Seven quantum particles joined as a network of 14 bonds: bounds from springs

Seven distinguishable particles of mass 1 move in the three-dimensional continuum at zero total momentum. They are bonded along 12, 13, 14, 15, 16, 17, 23, 24, 25, 26, 35, 45, 56, 57, and H = Σpᵢ²/2mᵢ + Σ_bonds v(r), with ħ = 1. Bound the ground-state energy E for v = −1/√r and v = r.

Bounds are rounded outwards (lower ones down, upper ones up), and the constants in their formulas in the safe direction. Percentages come from the printed numbers.

If the kinetic energy is at least Σap², with each p conjugate to its bond, then E is at least the sum of the lowest levels e(a) of ap² + v. The naive split divides each particle's 1/2m equally among its bonds. Any springs kr²/2 on the bonds give a split that wastes nothing: if their ground state has ⟨r²⟩ = (3/2)D on a bond, then a = kD²/2 and p = Σₗ⟨rₗ·r⟩pₗ/⟨r²⟩ (optimized Hall–Post). In the tables D, a and e are rounded down in turn, and sums count each bond of a row. For k = 1 the normal modes' z = ω² solve (z − 2)(z − 3)²(z − 6)(z − 7)² = 0, and are 2, 3, 3, 6, 7, 7, so Σω = ΣD ≈ 12.62.
bonds | naive a | D | a
12, 25 | 1/12 + 1/10 = 11/60 | 0.79509 | 0.31608
13, 14, 16, 35, 45, 56 | 1/12 + 1/6 = 1/4 | 0.90783 | 0.41207
15 | 1/12 + 1/12 = 1/6 | 0.75592 | 0.28570
17, 57 | 1/12 + 1/4 = 1/3 | 1.01924 | 0.51942
23, 24, 26 | 1/10 + 1/6 = 4/15 | 0.92923 | 0.43173

For v = −1/√r, scaling gives e(a) ≥ −0.438042/a^(1/3). The best springs obey k ∝ 1/D^(5/4), solved by iteration (0.06 s) and rounded.
bond | naive e | e at k = 1 | tuned k | D | a | e
12 (×2) | −0.7711 | −0.6431 | 0.95 | 0.8672 | 0.3572 | −0.6174
13 (×6) | −0.6954 | −0.5887 | 0.76 | 1.0315 | 0.4043 | −0.5924
15 | −0.7960 | −0.6651 | 1 | 0.8304 | 0.3447 | −0.6248
17 (×2) | −0.6318 | −0.5450 | 0.57 | 1.3003 | 0.4818 | −0.5588
23 (×3) | −0.6806 | −0.5796 | 0.74 | 1.0550 | 0.4118 | −0.5888
Summing over bonds gives E ≥ −9.8160 (naive), −8.3123 (k = 1) and −8.2980 (tuned k). Parabolas α + 0.0761 kr²/2 that touch v lie above it, so envelope theory gives Σα + (3/2)Σω ≤ −11.3841 + 16.5099 × √0.0761, and E ≤ −6.8296. A Gaussian with variances sD has ⟨H⟩ ≤ 4.1275/s − 11.960/s^(1/4), so E ≤ −8.0560 at s = 1.54. Write it as exp(−ρ²/4s). Any function of this hyperradius ρ sees at most −0.91723∇² − 24.198/√ρ in 18 dimensions, the operator that reproduces those terms, so E ≤ −8.0997.
Thus −8.2980 ≤ E ≤ −8.0997. Relative to the best upper bound, the three splits fall short by 21%, 2.6% and 2.4%, and the envelope misses by 16%. Tuning the springs closes 7% of the gap left at k = 1.

For v = r, scaling gives e(a) ≥ 2.3381 a^(1/3). The best springs obey k ∝ 1/√D, solved by iteration (0.07 s) and rounded.
bond | naive e | e at k = 1 | tuned k | D | a | e
12 (×2) | 1.328 | 1.59268 | 0.98 | 0.82043 | 0.32982 | 1.61543
13 (×6) | 1.472 | 1.73988 | 0.91 | 0.94886 | 0.40965 | 1.73647
15 | 1.286 | 1.53992 | 1 | 0.78146 | 0.30533 | 1.57441
17 (×2) | 1.621 | 1.87947 | 0.84 | 1.09963 | 0.50785 | 1.86541
23 (×3) | 1.504 | 1.76712 | 0.9 | 0.97154 | 0.42475 | 1.75754
Summing over bonds gives E ≥ 20.528 (naive), 24.22486 (k = 1) and 24.22753 (tuned k). Parabolas α + 0.897 kr²/2 that touch v lie above it, so envelope theory gives Σα + (3/2)Σω ≤ 8.556 + 18.062 × √0.897, and E ≤ 25.663. A Gaussian with variances sD has ⟨H⟩ ≤ 4.51534/s + 21.6936 √s, so E ≤ 24.297 at s = 0.558. Functions of its hyperradius see at most −1.00341∇² + 5.18471 ρ in 18 dimensions, so E ≤ 24.282.
Thus 24.22753 ≤ E ≤ 24.282. Relative to the best upper bound, the three splits fall short by 15%, 0.24% and 0.22%, and the envelope misses by 5.7%. Tuning the springs closes 5% of the gap left at k = 1.